Blume–Capel model on the breathing square lattice, with J₁, J₂, J₃, h and D

The infinite breathing square lattice has sites (0,0), (3,0), (0,3), (3,3), repeated with periods (7,0) and (0,7), with metric R² = x² + y². Each site has a spin S = 0 or ±1, and H = Σ J SᵢSⱼ + Σ D Sᵢ² − Σ h Sᵢ, counting each pair once, with couplings labelled by symmetry class.

class | R² | example | pairs per site
1 | 9 | (0,0) to (3,0) | 1
2 | 16 | (−4,0) to (0,0) | 1
3 | 18 | (0,0) to (3,3) | 1/2

Bound the ground-state energy per site, E₀, for (J₁, J₂, J₃, h, D) = (−4, 2, 1, 3, −1), (12, 7, 12, 44, 6) and (10, −1, 5, 14, 2).

With spatial averages M = ⟨S⟩, Q = ⟨S²⟩ and C = ⟨SᵢSⱼ⟩, the energy per site is E = J₁C₁ + J₂C₂ + (1/2)J₃C₃ − hM + DQ. An inequality that holds in every state of a small cluster can be averaged over all the cluster's symmetry images. That makes it a linear constraint on these moments in any configuration, periodic or not. Below, a, b, c, … are the values on a cluster's sites, in order, and brackets give the classes of their pairs. Each step adds a constraint that the last optimum violates, and minimizes E again. The steps were picked from a wider search, with the final certificate known.

For (−4, 2, 1, 3, −1), E = −3M − Q − 4C₁ + 2C₂ + (1/2)C₃. Term by term, E ≥ −21/2 at the moments (M, Q, C₁, C₂, C₃) = (1, 1, 1, −1, −1).
On the pair a (−4,0), b (0,0) [in class 2], the integer N = a+b has ⟨N⟩ = 2M and ⟨N²⟩ = 2Q + 2C₂, so N(N−1) ≥ 0 gives L₁ = −M + Q + C₂ ≥ 0. It was −1 at the last optimum; now linear programming gives E ≥ −17/2 at (1, 1, 1, 0, −1).
On (0,0), (3,3) [in class 3], (a+b−1)(a+b−2) ≥ 0 gives L₂ = 1 − 3M + Q + C₃ ≥ 0. It was −2; now E ≥ −47/6 at (1/3, 1, 1, −2/3, −1).
On the sites of L₂, (a+b)(a+b−1) ≥ 0 gives L₃ = −M + Q + C₃ ≥ 0. It was −1/3; now E ≥ −31/4 at (1/2, 1, 1, −1/2, −1/2).
On the sites of L₁, −a − b + ab ≥ −1 in all 3² states, so L₄ = 1 − 2M + C₂ ≥ 0. It was −1/2; now E ≥ −15/2 at (0, 1, 1, −1, −1).
On the right triangle a (0,0), b (3,0), c (0,3) [ab, ac in class 1; bc in 3], (2a−b−c)(2a−b−c−1) ≥ 0 gives L₅ = 3Q − 4C₁ + C₃ ≥ 0. It was −2; now E ≥ −13/2 at (0, 1, 1, −1, 1).
The certificate is E + 13/2 = (3/2)L₄ + (1/2)L₅ + (5/2)(1 − Q) + 2(1 − C₁) + (1/2)(1 + C₂), in which no term is negative. From above, a search of periodic cells suggests S = −1 where x + y ≡ 0, 3, 6 mod 14; otherwise S = +1 (8-site cell). Per cell SᵢSⱼ sums to 8 over 8, −8 over 8 and 4 over 4 pairs, which matches the optimum, so E₀ = −13/2.
Relative to the ordering energy (a uniformly random configuration’s energy minus this one’s), −2/3 + 13/2 = 35/6, the gap went 69%, 34%, 23%, 21%, 17%, 0, and dropping one constraint reopens it to 17% (L₄) or 17% (L₅). For general couplings the multipliers are h/2 on L₄, J₃/2 on L₅, (3J₃ − 2D)/2 on (1 − Q), −J₁ − 2J₃ on (1 − C₁) and (2J₂ − h)/2 on (1 + C₂). Varying h alone, the proof holds for 0 ≤ h ≤ 4. Above 4 the structure is beaten by S = +1 everywhere, with moments (1, 1, 1, 1, 1).

For (12, 7, 12, 44, 6), E = −44M + 6Q + 12C₁ + 7C₂ + 6C₃. With L₁ to L₅, E ≥ −37 at (1, 1, −1, 1, 1).
On (0,0), (3,0) [in class 1], (a+b−1)(a+b−2) ≥ 0 gives L₆ = 1 − 3M + Q + C₁ ≥ 0. It was −2; now E ≥ −27 at (1/3, 1, −1, −1/3, −2/3).
On the sites of L₆, (a+b)(a+b−1) ≥ 0 gives L₇ = −M + Q + C₁ ≥ 0. It was −1/3; now E ≥ −25 at (1/2, 1, −1/2, 0, −1/2).
On the square a (0,0), b (3,0), c (0,3), d (3,3) [ab, ac, bd, cd in 1; ad, bc in 3], N = a+b+c+d has ⟨N⟩ = 4M and ⟨N²⟩ = 4Q + 8C₁ + 4C₃, so (N−2)(N−3) ≥ 0 gives L₈ = 3 − 10M + 2Q + 4C₁ + 2C₃ ≥ 0. It was −3; now E ≥ −16 at (7/8, 1, 5/8, 3/4, 5/8).
The certificate is E + 16 = 7L₄ + 3L₈. Take S = +1 where x + y ≡ 3 mod 7; otherwise S = 0 (4-site cell). Per cell SᵢSⱼ sums to 0 over 4, 0 over 4 and 1 over 2 pairs, and the moments are (1/2, 1/2, 0, 0, 1/2), so E₀ = −16.
Relative to the ordering energy, 4 + 16 = 20, the gap went 105%, 55%, 45%, 0, and dropping one constraint reopens it to 31% (L₄) or 45% (L₈). In this structure (0,0) and its periodic copies can each change at no cost, and no two share a term, so the residual entropy is at least (1/4) ln 2 per site.

For (10, −1, 5, 14, 2), E = −14M + 2Q + 10C₁ − C₂ + (5/2)C₃. With L₁ to L₈, E ≥ −41/4 at (0, 1, −1, 1, −1/2).
On the square a (0,0), b (3,0), c (0,3), d (3,3), add these lines, whose means follow the arrows:
  −(a + b + c + d) → −4M
  ab + ac + bd + cd → 4C₁
  ad + bc → 2C₃
Over 3⁴ states the least sum is −2, so L₉ = 1 − 2M + 2C₁ + C₃ ≥ 0. It was −3/2; now E ≥ −17/2 at (1/2, 1, −1/2, 1, 1).
On the sites of L₆, −a − b + ab ≥ −1 in all 3² states, so L₁₀ = 1 − 2M + C₁ ≥ 0. It was −1/2; now E ≥ −55/8 at (3/8, 5/8, −1/4, 1, 1/4).
On the sites of L₁, (b−a)(b−a−1) ≥ 0 gives L₁₁ = Q − C₂ ≥ 0. It was −3/8; now E ≥ −13/2 at (3/8, 5/8, −1/4, 5/8, 1/4).
The certificate is E + 13/2 = L₇ + (5/2)L₉ + 4L₁₀ + L₁₁. Take S = −1 where x + y ≡ 0 mod 2; otherwise S = +1 (8-site cell). Per cell SᵢSⱼ sums to −8 over 8, 8 over 8 and 4 over 4 pairs, and the moments are (0, 1, −1, 1, 1), so E₀ = −13/2.
Relative to the ordering energy, 4/3 + 13/2 = 47/6, the gap went 48%, 26%, 4.8%, 0, and dropping one constraint reopens it to 13% (L₇), 48% (L₉), 26% (L₁₀) or 4.8% (L₁₁). The simpler choice of S = −1 where x + y ≡ 0 mod 7; S = 0 for 6; otherwise S = +1 (4-site cell) has moments (1/4, 3/4, −1/2, −1/2, 1/2), so the certificate's nonzero term is L₁₁ = 5/4, and it lies 5/4 above the lower bound.

The searches whose results were kept took 0.07 s.